A sum of squares for two coupled anharmonic coordinates

A particle in two dimensions has H = −∇² + V with V = 9x⁴ − 9x³y + 4y⁴ + x² (ħ²/2m = 1). E₀ is its lowest energy. Enclose E₀ between a sum of squares and a Gaussian.

Bounds are rounded outwards (lower ones down, upper ones up). Gaps and percentages come from the rounded numbers as printed.

For any real vector field W, H = ΣAᵢ†Aᵢ + U with Aᵢ = ∂ᵢ + Wᵢ and U = V + div W − |W|². So E₀ ≥ min U.

W = (3x/2, 3y/2) has div W = 3 and |W|² = 9x²/4 + 9y²/4, so
  U = 9x⁴ − 9x³y + 4y⁴ − 5x²/4 − 9y²/4 + 3
    = 9(x² − xy/2 − y²/6 − 5/72)² + (15/4)(−xy/5 + y² − 59/180)² + (3/5)(xy − 67/72)² + 3515/1728
and E₀ ≥ 3515/1728 > 2.03.

W = (2x − y/3, 4y/3 − x/3) has div W = 10/3 and |W|² = 37x²/9 − 20xy/9 + 17y²/9, so
  U = 9x⁴ − 9x³y + 4y⁴ − 28x²/9 + 20xy/9 − 17y²/9 + 10/3
    = 9(x² − xy/2 − y²/6 − 14/81)² + (15/4)(−xy/5 + y² − 26/81)² + (3/5)(xy + 25/162)² + 23303/8748
and E₀ ≥ 23303/8748 > 2.66.

Upper bound. Let ψ² be Gaussian with covariance C = [[α, κ], [κ, β]] and mean 0, so that its kinetic energy is tr C⁻¹/4. Here ⟨V⟩ = 27α² − 27ακ + 12β² + α. With α = 1/6, β = 1/4 and κ = 1/30, E₀ ≤ (225/146 + 75/73) + (3/4 − 3/20 + 3/4 + 1/6) = 17893/4380 < 4.09.

So 2.66 ≤ E₀ ≤ 4.09, a gap of 36% of the zero-point energy. Numerically (uncertified) E₀ ≈ 3.979. On the same scale the lower bounds 2.03 and 2.66 miss it by 49% and 33%, and the upper by 2.8%.